Which excitation classes a density-matrix bound needs: fluorophosphaethyne (FCP), (8e, 6o)

The model geometry is linear, with these bond lengths in Å: C–P 1.55; C–F 1.27. H is the Coulomb Hamiltonian of 8 electrons in the 6 natural orbitals of a ¹A₁ CASSCF/cc-pVDZ solution, with 11 inner orbitals (9 a₁, 1 b₁, 1 b₂) kept full. This finite model is defined by its integrals in double precision, and its lower bounds say nothing about the continuum.

Orbitals (C2v labels; main atomic weights):
1 (b₁), 2 (b₂): F 2pπ
3 (b₁), 4 (b₂): π(C–P); P 3p 53%, C 2p 44%
5 (b₁), 6 (b₂): π*(C–P); C 2p 50%, P 3p 46%

The determinant Φ with occupations |222200⟩ lies at −477.9631 hartree. E is H's lowest singlet eigenvalue, in millihartree (mEh) from there, and −E will be called the correlation energy. If operators are sorted by whether each index is filled or empty in Φ, which classes tighten the lower bound?

Energy bounds are rounded outwards (lower ones down, upper ones up). The gaps and percentages that follow come from the printed numbers.

⟨H⟩ is linear in the one- and two-electron density matrices (the moments), so its minimum under conditions that every state obeys is a lower bound, here certified in interval arithmetic. The minimizing moments are called the optimum. With annihilators a, occupations n = a†a and their total N, ⟨B†B⟩ ≥ 0 for any linear combination B of monomials aa (D), a†a† (Q) or a†a (G). For aaa (T1) or a†aa (T2), the three-electron terms cancel in ⟨B†B + BB†⟩ ≥ 0. The moments are spin-invariant, and obey the sum rules ⟨X(N − 8)⟩ = ⟨XS_z⟩ = 0 for X = 1 or a†a.

Full CI (57 ¹A₁ functions) gives a state Ψ with the leading weights |222200⟩ 0.922, |221111⟩ 0.027, |220220⟩ 0.023, |222002⟩ 0.023, |220022⟩ 0.0025, |112211⟩ 0.00058 and occupations 1.999, 1.999, 1.920, 1.920, 0.081, 0.081. Ψ proves E ≤ −71.234 and is numerically exact, so a lower bound's gap to that is its own slack. DQG gives E ≥ −74.07 in 0.05 s, a gap of 2.836 mEh, or 4.0% of the correlation energy.

Write o for an annihilator on the filled orbitals 1, 2, 3 and 4, and v for one on the empty 5 and 6. The column Φ has ⟨B†B⟩, or ⟨B†B + BB†⟩, in Φ for a monomial B on distinct spin orbitals. Moments are uncertified. Barring one class of monomials from the B of DQG gives:
class | monomials | Φ | E ≥ without it | factor on the gap
oo (D) | C(8,2) = 28 | 1 | −74.95 | ×1.31
ov (D) | 8×4 = 32 | 0 | −74.10 | ×1.01
vv (D) | C(4,2) = 6 | 0 | −74.95 | ×1.31
o†o† (Q) | C(8,2) = 28 | 0 | −79.94 | ×3.07
o†v† (Q) | 8×4 = 32 | 0 | −76.43 | ×1.83
v†v† (Q) | C(4,2) = 6 | 1 | −76.53 | ×1.87
o†o (G) | 8×8 = 64 | 0 | −77.29 | ×2.14
o†v (G) | 8×4 = 32 | 0 | −257.9 | ×65.8
v†o (G) | 4×8 = 32 | 1 | −257.3 | ×65.6
v†v (G) | 4×4 = 16 | 0 | −75.88 | ×1.64

Without oo, the optimum violates D, for example on orbitals 3 [π(C–P)] and 5 [π*(C–P)]. Take B₁ = a₃↓a₃↑ and B₂ = a₅↓a₅↑.
rounded mean of | Ψ | optimum
B₁†B₁ = n₃↑n₃↓ | 0.946 | 0.946
B₂†B₂ = n₅↑n₅↓ | 0.026 | 0.027
B₁†B₂ = a†₃↑a†₃↓a₅↓a₅↑ | −0.153 | −0.169
In the last column the cross term's size exceeds the Cauchy–Schwarz limit √(0.946×0.027) = 0.160. For B = B₁ + 5B₂, ⟨B†B⟩ = 0.946 + 25×0.027 − 10×0.169 = −0.069, against 0.066 in Ψ.

Without o†o†, the optimum violates Q, for example on orbitals 3 [π(C–P)] and 5 [π*(C–P)]. Take B₁ = a†₅↑a†₅↓ and B₂ = a†₃↑a†₃↓.
rounded mean of | Ψ | optimum
B₁†B₁ = (1−n₅↑)(1−n₅↓) = 1 − n₅↑ − n₅↓ + n₅↑n₅↓ | 0.945 | 0.939
B₂†B₂ = (1−n₃↑)(1−n₃↓) = 1 − n₃↑ − n₃↓ + n₃↑n₃↓ | 0.026 | 0.022
B₁†B₂ = a₅↓a₅↑a†₃↑a†₃↓ = a†₃↑a†₃↓a₅↓a₅↑ | −0.153 | −0.171
In the last column the cross term's size exceeds the Cauchy–Schwarz limit √(0.939×0.022) = 0.144. For B = B₁ + 5B₂, ⟨B†B⟩ = 0.939 + 25×0.022 − 10×0.171 = −0.221, against 0.065 in Ψ.

Without o†v, the optimum violates G, for example on orbitals 3, 4 [π(C–P)] and 5, 6 [π*(C–P)]. Take B₁ = a†₆↓a₄↓, B₂ = a†₅↓a₃↓ and B₃ = a†₃↑a₅↑.
rounded mean of | Ψ | optimum
B₁†B₁ = n₄↓(1−n₆↓) = n₄↓ − n₄↓n₆↓ | 0.958 | 0.846
B₂†B₂ = n₃↓(1−n₅↓) = n₃↓ − n₃↓n₅↓ | 0.958 | 0.846
B₃†B₃ = (1−n₃↑)n₅↑ = n₅↑ − n₃↑n₅↑ | 0.038 | 0.154
B₁†B₂ = a†₄↓a₆↓a†₅↓a₃↓ = −a†₄↓a†₅↓a₆↓a₃↓ | −0.029 | −0.001
B₁†B₃ = a†₄↓a₆↓a†₃↑a₅↑ = a†₃↑a†₄↓a₆↓a₅↑ | 0.096 | 0.359
B₂†B₃ = a†₃↓a₅↓a†₃↑a₅↑ = a†₃↑a†₃↓a₅↓a₅↑ | −0.153 | −0.359
For B = B₁ − B₂ − 2B₃, the last column gives ⟨B†B⟩ = 0.846 + 0.846 + 4×0.154 + 2×0.001 − 4×0.359 − 4×0.359 = −0.562, against 1.130 in Ψ.

Now add one three-index class to DQG. An eigenvalue is the least value of a condition's mean square over B with coefficients of norm 1, here at the DQG optimum (– if above −10⁻⁵).
class | monomials | Φ | eigenvalue | E ≥ | gap closed
ooo (T1) | C(8,3) = 56 | 1 | – | −74.07 | 0%
oov (T1) | C(8,2)×4 = 112 | 0 | −0.0014 | −73.69 | 13%
ovv (T1) | 8×C(4,2) = 48 | 0 | −0.0018 | −73.55 | 18%
vvv (T1) | C(4,3) = 4 | 1 | – | −74.07 | 0%
o†oo (T2) | 8×C(8,2) = 224 | 0 | – | −74.07 | 0%
o†ov (T2) | 8×8×4 = 256 | 0 | −0.0028 | −73.36 | 25%
o†vv (T2) | 8×C(4,2) = 48 | 1 | – | −74.07 | 0%
v†oo (T2) | 4×C(8,2) = 112 | 1 | – | −74.07 | 0%
v†ov (T2) | 4×8×4 = 128 | 0 | −0.0025 | −73.54 | 19%
v†vv (T2) | 4×C(4,2) = 24 | 0 | – | −74.07 | 0%

Within o†ov, the DQG optimum violates T2, for example on orbitals 3, 4 [π(C–P)] and 6 [π*(C–P)]. Take B₁ = a†₃↓a₆↓a₄↑ and B₂ = a†₃↑a₆↑a₄↑ (braces are anticommutators).
rounded mean of | Ψ | DQG
{B₁†, B₁} = (1−n₃↓)n₄↑n₆↓ + n₃↓(1−n₄↑)(1−n₆↓) = n₃↓ − n₃↓n₄↑ − n₃↓n₆↓ + n₄↑n₆↓ | 0.0078 | 0.0064
{B₂†, B₂} = (1−n₃↑)n₄↑n₆↑ + n₃↑(1−n₄↑)(1−n₆↑) | 0.0035 | 0.0032
{B₁†, B₂} = −[n₄↑ + (1−n₄↑)]a†₃↑a†₆↓a₆↑a₃↓ = −a†₃↑a†₆↓a₆↑a₃↓ | −0.0043 | −0.0059
In the last column the cross term's size exceeds the Cauchy–Schwarz limit √(0.0064×0.0032) = 0.0045. For B = B₁ + B₂, ⟨B†B + BB†⟩ = 0.0064 + 0.0032 − 2×0.0059 = −0.0022, against 0.0027 in Ψ. Alone, this 2×2 block gives E ≥ −73.99, closing 2.8% of the gap.

Two classes in the same B also bring their cross terms. The best six of the 21 pairs within T1 or T2:
pair | their separate shares | E ≥ | gap closed
o†ov with v†oo | 25% and 0% | −72.980 | 38%
o†oo with o†ov | 0% and 25% | −73.32 | 26%
o†ov with v†ov | 25% and 19% | −73.34 | 26%
o†ov with v†vv | 25% and 0% | −73.35 | 25%
o†oo with v†ov | 0% and 19% | −73.35 | 25%
o†ov with o†vv | 25% and 0% | −73.36 | 25%

Across o†ov and v†oo, the DQG optimum violates T2, for example on orbitals 3, 4 [π(C–P)] and 6 [π*(C–P)]. Take B₁ = a†₆↓a₄↑a₃↑ and B₂ = a†₃↓a₆↑a₄↑.
rounded mean of | Ψ | DQG
{B₁†, B₁} = n₃↑n₄↑(1−n₆↓) + (1−n₃↑)(1−n₄↑)n₆↓ = n₆↓ + n₃↑n₄↑ − n₃↑n₆↓ − n₄↑n₆↓ | 0.92468 | 0.91524
{B₂†, B₂} = (1−n₃↓)n₄↑n₆↑ + n₃↓(1−n₄↑)(1−n₆↑) | 0.00088 | 0.00003
{B₁†, B₂} = [n₄↑ + (1−n₄↑)]a†₃↑a†₃↓a₆↓a₆↑ = a†₃↑a†₃↓a₆↓a₆↑ | −0.02090 | −0.01645
In the last column the cross term's size exceeds the Cauchy–Schwarz limit √(0.91524×0.00003) = 0.00524. For B = B₁ + 35B₂, ⟨B†B + BB†⟩ = 0.91524 + 1225×0.00003 − 70×0.01645 = −0.19951, against 0.53968 in Ψ. Alone, this 2×2 block gains next to nothing.

Across o†ov and v†vv, the DQG optimum violates T2, for example on orbitals 3 [π(C–P)] and 5, 6 [π*(C–P)]. Take B₁ = a†₆↓a₆↑a₅↑ and B₂ = a†₃↓a₅↑a₃↑.
rounded mean of | Ψ | DQG
{B₁†, B₁} = n₅↑n₆↑(1−n₆↓) + (1−n₅↑)(1−n₆↑)n₆↓ = n₆↓ + n₅↑n₆↑ − n₅↑n₆↓ − n₆↑n₆↓ | 0.0072 | 0.0066
{B₂†, B₂} = n₃↑(1−n₃↓)n₅↑ + (1−n₃↑)n₃↓(1−n₅↑) | 0.0027 | 0.0031
{B₁†, B₂} = −[n₅↑ + (1−n₅↑)]a†₃↓a†₆↑a₆↓a₃↑ = −a†₃↓a†₆↑a₆↓a₃↑ | −0.0043 | −0.0059
In the last column the cross term's size exceeds the Cauchy–Schwarz limit √(0.0066×0.0031) = 0.0045. For B = B₁ + B₂, ⟨B†B + BB†⟩ = 0.0066 + 0.0031 − 2×0.0059 = −0.0021, against 0.0013 in Ψ. Alone, this 2×2 block gives E ≥ −74.02, closing 1.8% of the gap.

From the best pair, classes are added according to the eigenvalue that they expose at the last optimum.
added | eigenvalue | spin-adapted operators | E ≥ | gap over −E | DQG gap closed | seconds
o†ov, v†oo | −0.0028 | 140 | −72.980 | 2.5% | 38% | 0.1
v†ov | −0.0011 | 188 | −72.422 | 1.7% | 58% | 0.1
v†vv | −0.00032 | 198 | −72.327 | 1.5% | 61% | 0.2
o†vv | −0.00025 | 218 | −72.236 | 1.4% | 65% | 0.2
o†oo | −0.00031 | 306 | −72.068 | 1.2% | 71% | 0.3
ooo, oov, ovv, vvv | not calculated | 396 | −72.068 | 1.2% | 71% | 0.4

With 35% of the operators, o†ov and v†oo bring 54% of what all of T1 and T2 bring.